Gap of a frustration-free condensate with 4 modes

N bosons with annihilators a, b, c, d have the Hamiltonian H/N, where H = B₁†B₁ + B₂†B₂ + B₃†B₃ + B₄†B₄ + B₅†B₅ + B₆†B₆ and
B₁ = 2a² − ad
B₂ = 2a² − cd
B₃ = 2ab − cd
B₄ = ac − b²
B₅ = 2ac − bd
B₆ = ad − 2bc
Bound the least nonzero level Δ as N → ∞.

All bounds are rounded outwards (lower ones down, upper ones up). The percentage width comes from the printed bounds.

H is a sum of positive terms hᵢⱼ, one for each pair of particles. On monomials in the creation operators it acts by differentiation, and is an integer matrix. Two particles: H = [[16,0,−2,0,−2], [0,4,0,0,−2], [−4,0,2,−2,0], [0,0,−2,4,0], [−4,−2,0,0,2]] on a²,ab,ad,bc,cd; H = [[5,−2,−2], [−1,2,0], [−2,0,1]] on ac,b²,bd; and H = 0 on any other pair. So a pair term has norm at most 17.083.

Upper bounds. A condensate φ on which every B vanishes has zero energy. Move one boson to an eigenvector of the weighted sum of ∇B∇Bᵀ/|φ|². That state is an eigenstate of H/N up to an error of order 1/√N, so each nonzero eigenvalue x is at least Δ. For example, by amplitudes a:b:c:d,
0:0:1:0 has [[5,0,0,0], [0,4,0,0], [0,0,0,0], [0,0,0,2]], x(x − 2)(x − 4)(x − 5) = 0, so Δ ≤ 2.
0:0:0:1 has [[2,0,0,0], [0,1,0,0], [0,0,2,0], [0,0,0,0]], x(x − 1)(x − 2)² = 0, so Δ ≤ 1.
1:1:1:2 has [[33,−6,−11,−8], [−6,16,−6,−2], [−11,−6,17,0], [−8,−2,0,5]]/7, x(49x³ − 497x² + 1430x − 1112) = 0, so Δ ≤ 1.263.

Lower bounds. H² sums products of pair terms that coincide (≥ 0), share one particle (T) or are disjoint (R ≥ 0). If T + tR ≥ κH for n particles and some fixed t, averaging over the n-subsets of N particles gives T + tR(n − 3)/(N − 3) ≥ κH(N − 2)/(n − 2). For large N the left side is at most H², so Δ ≥ κ/(n − 2).

Lower bounds on Δ as n grows. Knabe's version uses only the n-particle gap ε and the pair term's norm, and the other columns are κ/(n − 2):
n | largest matrix | gap ε of H ≥ | Knabe (ε − 17.083)/(n − 2) | t = 0 | t = 1 | t = 100 | seconds
3 | 18 | 0.7174 | none | fails (≈ −8.2) | fails (≈ −8.2) | fails (≈ −8.2) | 0.02
4 | 33 | 1.675 | none | fails (≈ −4.8) | fails (≈ −3.8) | fails (≈ −0.51) | 0.02
5 | 54 | 2.701 | none | fails (≈ −3.3) | fails (≈ −2.1) | 0.215 | 0.03
7 | 118 | 4.66 | none | fails (≈ −1.9) | fails (≈ −0.57) | 0.621 | 0.06
10 | 284 | 7.296 | none | fails (≈ −0.93) | 0.151 | 0.894 | 0.3

So 0.894 ≤ Δ ≤ 1, a width of 11% of the upper bound. A worst state (uncertified) at n = 10, t = 100 has mean composition 3:11:4:82%, against 0:0:0:100% for the best condensate above.